A sum of squares for the Hubbard model on a star with four arms

The operator cᵢσ removes an electron of spin σ, with nᵢσ = c†ᵢσcᵢσ and nᵢ = nᵢ↑ + nᵢ↓. Summing over both spins, over all sites and over the bonds 1–2, 1–3, 1–4, 1–5, H = −Σ t(c†ᵢσcⱼσ + h.c.) + Σ U nᵢ↑nᵢ↓. There are N particles. Enclose the lowest eigenvalue E₀ for
  (a) t = 3 on 1–2, 1–3 and 1 elsewhere; U = 1; N = 5
  (b) t = 1; U = −2; N = 6

Bounds are rounded outwards (lower ones down, upper ones up). Unless stated otherwise, percentages come from the rounded numbers as printed.

(a) The aim is to write the energy as a constant plus squares A†A, whose means cannot be negative. H is unchanged by complex conjugation, ↑ ↔ ↓ and the site permutations (2 3) and (4 5). Average the ground state over the group that these generate, and write ≃ between operators that then have equal means. Then H ≃ −24c†₁↑c₂↑ − 8c†₁↑c₄↑ + n₁↑n₁↓ + 2n₂↑n₂↓ + 2n₄↑n₄↓. Take
  A₁ = 9c₁↑ − 6c₂↑ − 6c₃↑ − 2c₄↑ − 2c₅↑
    A₁†A₁ = 81n₁↑ + 36n₂↑ + 36n₃↑ + 4n₄↑ + 4n₅↑ − (54c†₁↑c₂↑ + 54c†₁↑c₃↑ + 18c†₁↑c₄↑ + 18c†₁↑c₅↑ − 36c†₂↑c₃↑ − 12c†₂↑c₄↑ − 12c†₂↑c₅↑ − 12c†₃↑c₄↑ − 12c†₃↑c₅↑ − 4c†₄↑c₅↑ + h.c.) ≃ 81n₁↑ + 72n₂↑ + 8n₄↑ − 216c†₁↑c₂↑ − 72c†₁↑c₄↑ + 72c†₂↑c₃↑ + 96c†₂↑c₄↑ + 8c†₄↑c₅↑
  A₂ = 9c†₁↑ + 6c†₂↑ + 6c†₃↑ + 2c†₄↑ + 2c†₅↑
    A₂†A₂ = 161 − 81n₁↑ − 36n₂↑ − 36n₃↑ − 4n₄↑ − 4n₅↑ − (54c†₁↑c₂↑ + 54c†₁↑c₃↑ + 18c†₁↑c₄↑ + 18c†₁↑c₅↑ + 36c†₂↑c₃↑ + 12c†₂↑c₄↑ + 12c†₂↑c₅↑ + 12c†₃↑c₄↑ + 12c†₃↑c₅↑ + 4c†₄↑c₅↑ + h.c.) ≃ 161 − 81n₁↑ − 72n₂↑ − 8n₄↑ − 216c†₁↑c₂↑ − 72c†₁↑c₄↑ − 72c†₂↑c₃↑ − 96c†₂↑c₄↑ − 8c†₄↑c₅↑
Let W = A₁†A₁ + A₂†A₂, and compare it with the energy term by term:
operator | coefficient in W | in 18H
c†₁↑c₂↑ | −216 − 216 = −432 | −432
c†₁↑c₄↑ | −72 − 72 = −144 | −144
n₁↑n₁↓ | 0 | 18
n₂↑n₂↓ | 0 | 36
n₄↑n₄↓ | 0 | 36
n₁↑ | 81 − 81 = 0 | 0
n₂↑ | 72 − 72 = 0 | 0
c†₂↑c₃↑ | 72 − 72 = 0 | 0
c†₂↑c₄↑ | 96 − 96 = 0 | 0
n₄↑ | 8 − 8 = 0 | 0
c†₄↑c₅↑ | 8 − 8 = 0 | 0
1 | 161 | 0
So 18H ≃ W − 161 + 18n₁↑n₁↓ + 36n₂↑n₂↓ + 36n₄↑n₄↓. As ⟨W⟩ ≥ 0 and products of n's have means in [0, 1] and the other terms in [−½, ½], E₀ ≥ −161/18 ≥ −8.9445.

For an upper bound, take the product (unnormalized; a ket lists its sites' occupations 0, ↑, ↓ or 2, and its own creation operators stand in the order of those sites, ↑ before ↓):
  4|2↑0⟩ − 4|20↑⟩ − 3|↑20⟩ − 3|↑↑↓⟩ − 3|↑↓↑⟩ + 3|↑02⟩ + 6|↓↑↑⟩ − 4|02↑⟩ + 4|0↑2⟩ on sites 1, 2 and 3, with ⟨c†₁↑c₂↑⟩ = ⟨c†₁↓c₂↓⟩ = ⟨c†₁↑c₃↑⟩ = ⟨c†₁↓c₃↓⟩ = 6/17, ⟨n₁↑n₁↓⟩ = 4/17, ⟨n₂↑n₂↓⟩ = ⟨n₃↑n₃↓⟩ = 25/136
  |↑⟩ on site 4
  |↑⟩ on site 5
The blocks are created one after another. Between two of them, hopping has mean 0, and densities are independent. This gives −24·(6/17) = −144/17 from the hopping and 4/17 + 2·(25/136) = 41/68 from the interaction. So ⟨H⟩ = −535/68 ≤ −7.8676.

Hence −8.9445 ≤ E₀ ≤ −7.8676, a gap of 13% of the energy that the trial state gains by hopping (8.471). Numerically (uncertified) E₀ ≈ −8.3160, so the lower bound has 58% of the slack. Of the unrounded lower bound's slack in the ground state, in shares rounded to add up, the squares in turn hold 2%, 1%, and the leftover terms 97%.

(b) H is unchanged by complex conjugation, ↑ ↔ ↓ and the site permutations (2 3 4 5) and (2 3). Average the ground state over the group that these generate, and write ≃ between operators that then have equal means. Then H ≃ −16c†₁↑c₂↑ − 2n₁↑n₁↓ − 8n₂↑n₂↓. Take
  A₁ = 7c₁↑ − 4c₂↑ − 4c₃↑ − 4c₄↑ − 4c₅↑ − 2n₁↓c₁↑ + n₃↓c₃↑ + n₄↓c₄↑
    A₁†A₁ = 49n₁↑ + 16n₂↑ + 16n₃↑ + 16n₄↑ + 16n₅↑ − 24n₁↑n₁↓ − 7n₃↑n₃↓ − 7n₄↑n₄↓ − (28c†₁↑c₂↑ + 28c†₁↑c₃↑ + 28c†₁↑c₄↑ + 28c†₁↑c₅↑ − 16c†₂↑c₃↑ − 16c†₂↑c₄↑ − 16c†₂↑c₅↑ − 16c†₃↑c₄↑ − 16c†₃↑c₅↑ − 16c†₄↑c₅↑ − 8n₁↓c†₁↑c₂↑ − 8n₁↓c†₁↑c₃↑ − 8n₁↓c†₁↑c₄↑ − 8n₁↓c†₁↑c₅↑ − 7n₃↓c†₁↑c₃↑ + 4n₃↓c†₂↑c₃↑ + 4n₃↓c†₃↑c₄↑ + 4n₃↓c†₃↑c₅↑ − 7n₄↓c†₁↑c₄↑ + 4n₄↓c†₂↑c₄↑ + 4n₄↓c†₃↑c₄↑ + 4n₄↓c†₄↑c₅↑ + 2n₁↓n₃↓c†₁↑c₃↑ + 2n₁↓n₄↓c†₁↑c₄↑ − n₃↓n₄↓c†₃↑c₄↑ + h.c.) ≃ 49n₁↑ + 64n₂↑ − 224c†₁↑c₂↑ + 192c†₂↑c₃↑ − 24n₁↑n₁↓ − 14n₂↑n₂↓ + 64n₁↑c†₁↓c₂↓ + 28n₂↑c†₁↓c₂↓ − 48n₂↑c†₂↓c₃↓ − 8n₁↑n₂↑c†₁↓c₂↓ + 2n₂↑n₃↑c†₂↓c₃↓
  A₂ = 5c†₁↑ + 4c†₂↑ + 4c†₃↑ + 4c†₄↑ + 4c†₅↑ + 2n₁↓c†₁↑ − n₂↓c†₂↑ − n₅↓c†₅↑
    A₂†A₂ = 89 − 25n₁↑ + 24n₁↓ − 16n₂↑ − 7n₂↓ − 16n₃↑ − 16n₄↑ − 16n₅↑ − 7n₅↓ − 24n₁↑n₁↓ + 7n₂↑n₂↓ + 7n₅↑n₅↓ − (20c†₁↑c₂↑ + 20c†₁↑c₃↑ + 20c†₁↑c₄↑ + 20c†₁↑c₅↑ + 16c†₂↑c₃↑ + 16c†₂↑c₄↑ + 16c†₂↑c₅↑ + 16c†₃↑c₄↑ + 16c†₃↑c₅↑ + 16c†₄↑c₅↑ + 8n₁↓c†₁↑c₂↑ + 8n₁↓c†₁↑c₃↑ + 8n₁↓c†₁↑c₄↑ + 8n₁↓c†₁↑c₅↑ − 5n₂↓c†₁↑c₂↑ − 4n₂↓c†₂↑c₃↑ − 4n₂↓c†₂↑c₄↑ − 4n₂↓c†₂↑c₅↑ − 5n₅↓c†₁↑c₅↑ − 4n₅↓c†₂↑c₅↑ − 4n₅↓c†₃↑c₅↑ − 4n₅↓c†₄↑c₅↑ − 2n₁↓n₂↓c†₁↑c₂↑ − 2n₁↓n₅↓c†₁↑c₅↑ + n₂↓n₅↓c†₂↑c₅↑ + h.c.) ≃ 89 − n₁↑ − 78n₂↑ − 160c†₁↑c₂↑ − 192c†₂↑c₃↑ − 24n₁↑n₁↓ + 14n₂↑n₂↓ − 64n₁↑c†₁↓c₂↓ + 20n₂↑c†₁↓c₂↓ + 48n₂↑c†₂↓c₃↓ + 8n₁↑n₂↑c†₁↓c₂↓ − 2n₂↑n₃↑c†₂↓c₃↓
  A₃ = c†₁↑c₄↓ + 8c†₄↑c₄↓ (a G condition, as squares of one-body operators are called)
    A₃†A₃ = 65n₄↓ − n₁↑n₄↓ − 64n₄↑n₄↓ − (8n₄↓c†₁↑c₄↑ + h.c.) ≃ 65n₂↑ − n₁↑n₂↓ − 64n₂↑n₂↓ − 16n₂↑c†₁↓c₂↓
  (Σn − 6) ≃ −6 + 2n₁↑ + 8n₂↑, whose mean is 0
Let W = A₁†A₁ + A₂†A₂ + 3A₃†A₃ − 23(Σn − 6):
operator | in W | in 24H
c†₁↑c₂↑ | −224 − 160 = −384 | −384
n₁↑n₁↓ | −24 − 24 = −48 | −48
n₂↑n₂↓ | −14 + 14 + 3·(−64) = −192 | −192
n₁↑ | 49 − 1 − 23·2 = 2 | 0
n₂↑c†₁↓c₂↓ | 28 + 20 + 3·(−16) = 0 | 0
n₂↑ | 64 − 78 + 3·65 − 23·8 = −3 | 0
c†₂↑c₃↑ | 192 − 192 = 0 | 0
n₁↑c†₁↓c₂↓ | 64 − 64 = 0 | 0
n₂↑c†₂↓c₃↓ | −48 + 48 = 0 | 0
n₁↑n₂↑c†₁↓c₂↓ | −8 + 8 = 0 | 0
n₂↑n₃↑c†₂↓c₃↓ | 2 − 2 = 0 | 0
n₁↑n₂↓ | 3·(−1) = −3 | 0
1 | 89 − 23·(−6) = 227 | 0
So 24H ≃ W − 227 − 2n₁↑ + 3n₂↑ + 3n₁↑n₂↓. Thus E₀ ≥ (−227 − 2)/24 = −229/24 ≥ −9.5417.

For an upper bound, fill the orthogonal orbitals (0, 0, 1, −1, 0), (0, 0, −1, −1, 2) and (3, 1, 2, 2, 2) with both spins. Then γᵢⱼ = ⟨c†ᵢcⱼ⟩ for one spin is the sum of vᵢvⱼ/|v|² over the orbitals v, so γ₁₁ = 9/22, γ₂₂ = 1/22, γ₃₃ = γ₄₄ = γ₅₅ = 28/33, γ₁₂ = 3/22, γ₁₃ = γ₁₄ = γ₁₅ = 3/11. By Wick's theorem, ⟨nᵢnⱼ⟩ = γᵢᵢγⱼⱼ − γᵢⱼ², without the last term for opposite spins, so ⟨n₁↑n₁↓⟩ = 81/484, ⟨n₂↑n₂↓⟩ = 1/484, ⟨n₃↑n₃↓⟩ = ⟨n₄↑n₄↓⟩ = ⟨n₅↑n₅↓⟩ = 784/1089. This gives −4·(3/22) − 12·(3/11) = −42/11 from the hopping and −2·(81/484) − 2·(1/484) − 6·(784/1089) = −1691/363 from the interaction. So ⟨H⟩ = −3077/363 ≤ −8.4765.

Hence −9.5417 ≤ E₀ ≤ −8.4765, a gap of 28% of the energy that the trial state gains by hopping (3.818). Numerically E₀ ≈ −8.8085, so the lower bound has 69% of the slack. The squares hold 16%, 14%, 48%, and the leftover terms 22%.